Three spin-½ fermions in a row of four wells, in one dimension

Three spin-½ fermions (ħ = m = 1) move in the continuum on the whole line, in the potential v(x) = −4.5 exp(−(x + 3)²/0.5625) − 5 exp(−(x + 1)²/0.5625) − 4 exp(−(x − 1)²/0.5625) − 4 exp(−(x − 3)²/0.5625). They have the softened dipolar repulsion w(r) = 0.5/(r² + 0.5625)^(3/2). E is the lowest doublet, and E′ the lowest quartet.

Bounds, including those on v, orbital energies and Onsager's cost, are rounded outwards (lower ones down, upper ones up). Gaps come from the printed numbers.

Cutting the line at ±7 with Neumann conditions can only lower E, and v ≥ −0.001 outside. With one, two or three particles out there, their repulsion dropped and the rest bounded as below, the energy is at least −6.322 − 0.001 = −6.323, −3.381 − 2 × 0.001 = −3.383 or −3 × 0.001 = −0.003. So a lower bound for |x| < 7 holds on the whole line, up to −6.323.

Inside the cuts, orbitals 1 to 4 have energies of at least −3.381, −2.855, −2.667, −2.331. Dropping w gives E ≥ −2 × 3.381 − 2.855 = −9.617.

Onsager: w is positive definite, so the three particles with countercharges 0.6, 0.9, 0.4 and 0.3 at −3, −1, 1 and 3 have energy ≥ 0, self-terms included. In place of their repulsion, v gains 0.6w(|x + 3|) + 0.9w(|x + 1|) + 0.4w(|x − 1|) + 0.3w(|x − 3|), at a cost of ½(3 + 0.6² + 0.9² + 0.4² + 0.3²)w(0) + 1.02w(2) + 0.51w(4) + 0.18w(6) ≤ 2.676. The new levels inside the cuts give E ≥ −2 × 2.603 − 2.345 − 2.676 = −10.227, worse than dropping w.

A preliminary trial state gives E ≤ −8.95. Bazley's inequality w ≥ P[P(w + c)⁻¹P]⁻¹P − c holds for any projection P and shift c > 0. If P keeps the orbital products with energy under the cutoff −8.95 + 3c, all others stay at or above −8.95, and a finite matrix gives the bound. Projected singly, the pairs in the orbitals (1,1,2), even or odd under exchange, would trade means for harmonic means:
pair | number | ⟨w⟩ | 1/⟨1/(w + 0.1)⟩ − 0.1
(1,1) even | 1 | 0.607 | 0.313
(1,2) odd | 1.5 | 0.178 − 0.096 ≈ 0.082 | 0.056
(1,2) even | 0.5 | 0.178 + 0.096 ≈ 0.274 | 0.105
First order is about −9.617 + 0.607 + 1.5 × 0.082 + 0.5 × 0.274 ≈ −8.750. The cutoff −8.65 keeps seven doublets and gives −9.086. The best trial state's main configurations in the first eight orbitals have these uncertified weights.
orbitals | energy | in that matrix's lowest state | in the best trial state
(1,1,3) | −2 × 3.381 − 2.667 = −9.429 | 0.2480 | 0.3593
(1,1,2) | −2 × 3.381 − 2.855 = −9.617 | 0.6247 | 0.3392
(1,2,3) | −3.381 − 2.855 − 2.667 = −8.903 | 0.1238 | 0.2604
(2,2,3) | −2 × 2.855 − 2.667 = −8.377 | left out | 0.0169
(1,1,4) | −2 × 3.381 − 2.331 = −9.093 | 0.0029 | 0.0094
(1,3,4) | −3.381 − 2.667 − 2.331 = −8.379 | left out | 0.0041
(2,3,3) | −2.855 − 2 × 2.667 = −8.189 | left out | 0.0027
all others | – | 0.0006 | 0.0080

Rayleigh–Ritz with walls at ±7 gives upper bounds, and gaps are relative to w's effect, 0.660.
c | cutoff | Neumann states | lower | upper | gap | time
0.1 | −8.65 | 7 | −9.09 | −8.91 | 27% | 30 ms
0.5 | −7.45 | 20 | −8.995 | −8.949 | 7.0% | 30 ms
1 | −5.95 | 51 | −8.974 | −8.952 | 3.3% | 40 ms
2 | −2.95 | 236 | −8.9613 | −8.9558 | 0.83% | 60 ms
3 | 0.05 | 610 | −8.9586 | −8.9567 | 0.29% | 0.18 s
At the fixed cutoff −2.95, c = 0.1 gives −8.9871, c = 1 gives −8.9652, c = 2 gives −8.9613 and c = 2.2 gives only the omitted states' −2.95 − 3 × 2.2 = −9.55. Altogether −8.9586 ≤ E ≤ −8.9567.

The same method encloses the other state.
state | bound without w (inside the cuts) | main orbitals and weight | lower | upper | minus E
lowest quartet | −8.903 | (1,2,3), 98% | −8.771520 | −8.771495 | [0.185180, 0.187105]

Other repulsions give:
w | E | E′ − E
0.05/(r² + 0.5625)^(3/2) | [−9.52946, −9.52936] | [0.64145, 0.64157]
0.125/(r² + 0.5625)^(3/2) | [−9.40556, −9.40505] | [0.53755, 0.53812]
0.25/(r² + 0.5625)^(3/2) | [−9.2169, −9.2154] | [0.38093, 0.38258]
0.75/(r² + 0.5625)^(3/2) | [−8.8224, −8.8209] | [0.10781, 0.11005]